Error bounds on the quadrupole moment Θ_xx of triplet SiCl₂

SiCl₂ lies in the yz plane, with z pointing from Si along the bisector of its two equal bonds. It has Si–Cl = 2.08 Å and ∠ClSiCl = 119°. Ĥ is the Coulomb Hamiltonian of 14 electrons (34 more are frozen) in 10 orbitals: 9a₁² 7b₂² 10a₁² 3b₁² 2a₂² 8b₂² 11a₁¹ 4b₁¹ of Hartree–Fock (ROHF) in cc-pVDZ, and the 2 virtual combinations closest to the STO-3G space. Its rounded integrals define a finite-basis problem, not the continuum one. Energies are in mEh, with totals counted from E(ROHF) = −1207.948 Eh. The spin-averaged Fock levels are 9a₁ −658 (66% on Cl), 7b₂ −554 (80% on Cl), 10a₁ −509 (94% on Cl), 3b₁ −506 (93% on Cl), 2a₂ −486 (100% on Cl), 8b₂ −476 (100% on Cl), 11a₁ −239 (81% on Si), 4b₁ −101 (92% on Si), 12a₁ 241 (69% on Si) and 9b₂ 333 (74% on Si). Percentages are uncertified weights of orbitals on sets of like atoms and, below, of vectors in excitations i → a of the ROHF determinant (only the largest are listed).

ψ is the lowest of 1748 ³B₁ states (in C₂v), and A is the quadrupole moment Θ_xx, ½Σq(3x² − r²) over all charges q, about the centre of nuclear charge (in ea₀²). Operators are projected on these states. Enclose ⟨A⟩ in ψ from the means E, a and standard deviations σ, Δ of Ĥ, A in trial states φ: configuration interaction truncated by excitation rank. A sharp floor under the second level may be used. Bounds are rounded outwards. Widths are taken from the printed bounds; other table entries, intermediate steps and diagnostics use unrounded values.

As an exception, ratios quoted in the text come from the printed numbers. Bounds on sin θ are rounded up, and the worst-case cos θ down.

The one-electron matrix of A has the rounded eigenvalues −1.99, −0.05, 2.2, 3.37, 4.07, 4.37, 6.35, 6.68, 7.17, 7.58, and the nuclei and frozen electrons add −66.51. Filling the unrounded ones from either end with 8 up spins and 6 down spins gives A₋ = −29.6 ≤ A ≤ A₊ = 11.6. Shell by shell, ROHF gives −66.509 (nuclei and frozen electrons) + 2×5.298 (9a₁) + 2×6.105 (7b₂) + 2×6.078 (10a₁) + 2×3.586 (3b₁) + 2×4.070 (2a₂) + 2×6.691 (8b₂) + 3.656 (11a₁) − 1.199 (4b₁) ≈ −0.40. The determinant's Δ² = 2×3.06² (9a₁ → 12a₁) + 2×2.01² (7b₂ → 9b₂) + 2.09² (3b₁ → 4b₁) + 1.55² (9a₁ → 11a₁) + 2×0.761² (10a₁ → 12a₁) + 0.630² (10a₁ → 11a₁) + … ≈ 5.95², and its σ² = 159² is 14% 9a₁ 7b₂ → 12a₁ 9b₂, 13% 9a₁² → 12a₁² and 9.6% 7b₂² → 9b₂². The second ³B₁ level (83% 10a₁ → 11a₁), rounded down, is β = 189. A verified Cholesky factorization of Ĥ − β plus a rank-one term proves that only ψ lies below it (this step needs the whole matrix, and is not timed below).

Write ψ = φ cos θ + χ sin θ, with χ ⊥ φ. Any admixture of levels above β adds to the spread of φ's energy, so (Temple, Eckart) tan θ ≤ σ/(β − E), which for CIS is 155.4/(189 + 2.0): at worst, sin θ = 0.632 and cos θ = 0.7749. If B ⪰ 0 has mean b in φ, Cauchy–Schwarz gives ⟨B⟩ ≥ ⟨ψ|B|φ⟩²/b ≥ (b cos θ − Δ sin θ)²/b for a positive bracket (Weinhold). Here a = −0.46 and Δ = 5.964. For B = A + 29.6 the bracket is 29.14×0.7749 − 5.964×0.632 = 18.81, so ⟨A⟩ ≥ −29.6 + 18.81²/29.14 ≈ −17.5. For B = 11.6 − A the bracket is 12.06×0.7749 − 5.964×0.632 = 5.58, so ⟨A⟩ ≤ 11.6 − 5.58²/12.06 ≈ 9.1.

The same steps for each trial state, with the milliseconds taken to find it, give:
φ | dimension | ms | E | σ | a | Δ | sin θ ≤ | lower | upper
ROHF | 1 | <0.1 | 0.0 | 159 | −0.40 | 5.95 | 0.644 | −17.9 | 9.3
CIS | 17 | 0.3 | −2.0 | 155 | −0.46 | 5.96 | 0.632 | −17.5 | 9.1
CISD | 160 | 2 | −21.7 | 39.1 | −0.88 | 5.50 | 0.183 | −3.8 | 1.5
CISDT | 656 | 32 | −22.3 | 16.2 | −0.85 | 5.46 | 0.0763 | −1.9 | 0.1
CISDTQ | 1351 | 280 | −22.4 | 3.93 | −0.86 | 5.46 | 0.0186 | −1.08 | −0.65
CISDTQ5 | 1700 | 510 | −22.4 | 0.169 | −0.859 | 5.46 | 0.000799 | −0.868 | −0.849

The ROHF value, −0.3986, is first excluded by CISDTQ, and CISDTQ5 proves that correlation in this space lowers ⟨A⟩ by 0.450 to 0.470 ea₀². ⟨A⟩ is negative, as CISDTQ is the first to prove. The width at CISDTQ5 is 4.1% of 0.460, the distance from ROHF's −0.399 to the uncertified true −0.859.

Diagonalization (uncertified) gives E₀ = −22.43 and ⟨A⟩ = −0.8586, and locates the slack. For some of the trial states, the table compares the bound on sin θ that an exact E₀ would allow with the true value, and then shows what the error χ is made of and how much it changes ⟨A⟩:
φ | E − E₀ | Eckart's √((E − E₀)/(β − E₀)) | true sin θ | χ | unsigned cosine of χ and (A − a)φ | linear term, sin 2θ ⟨χ, Aφ⟩ | ⟨A⟩ − a
CIS | 20 | 0.32 | 0.14 | 91% doubles | 0.21 | −0.34 | −0.40
CISD | 0.75 | 0.060 | 0.021 | 80% triples | 0.10 | 0.024 | 0.020
CISDT | 0.11 | 0.023 | 0.0070 | 92% quadruples | 0.081 | −0.0061 | −0.0066
CISDTQ | 0.0047 | 0.0047 | 0.0012 | 96% 5-fold excitations | 0.0080 | 0.00011 | 8.8×10⁻⁵

At CISD, the bound on sin θ is 8.7 times the truth: it allows for an error only 211 above E₀, while the root-mean-square excitation is 1870. For CISD, (A − a)φ is 96% singles and χ mainly triples, and taking the two as parallel overstates the linear term 10-fold.

With CISDTQ5's sin θ ≤ 0.000799, other observables are bounded too:
observable | range | ROHF | a | Δ | lower | upper
dipole moment μ_z, Σqz over all charges q, about the centre of nuclear charge (in D) | [−11.6, 25.4] | −1.554 | −1.199 | 4.33 | −1.206 | −1.192
Si–Cl midpoint density, the density of all electrons halfway between those nuclei, averaged over the 2 such bonds (in a₀⁻³) | [0.0383, 0.1371] | 0.1234 | 0.122909 | 0.0173 | 0.122880 | 0.122937

Varying Si–Cl, with new orbitals, CISDTQ5 gives:
Si–Cl | β − E | σ | sin θ ≤ | range | a | Δ | lower | upper
1.80 Å | 320 | 0.117 | 0.000366 | [−25.4, 9.8] | −1.3128 | 4.64 | −1.3163 | −1.3094
2.08 Å | 211 | 0.169 | 0.000799 | [−29.6, 11.6] | −0.859 | 5.46 | −0.868 | −0.849
2.40 Å | 110 | 0.294 | 0.00269 | [−35.1, 14.5] | −0.500 | 6.21 | −0.535 | −0.467
2.80 Å | 36 | 0.208 | 0.00584 | [−43.9, 19.5] | −0.21 | 6.64 | −0.30 | −0.13
3.30 Å | 11 | 0.105 | 0.00949 | [−57.9, 26.5] | 1.45 | 7.31 | 1.31 | 1.60

So ⟨A⟩ rises at each step from 1.80 Å to 3.30 Å, and it has opposite signs at 2.80 Å and 3.30 Å.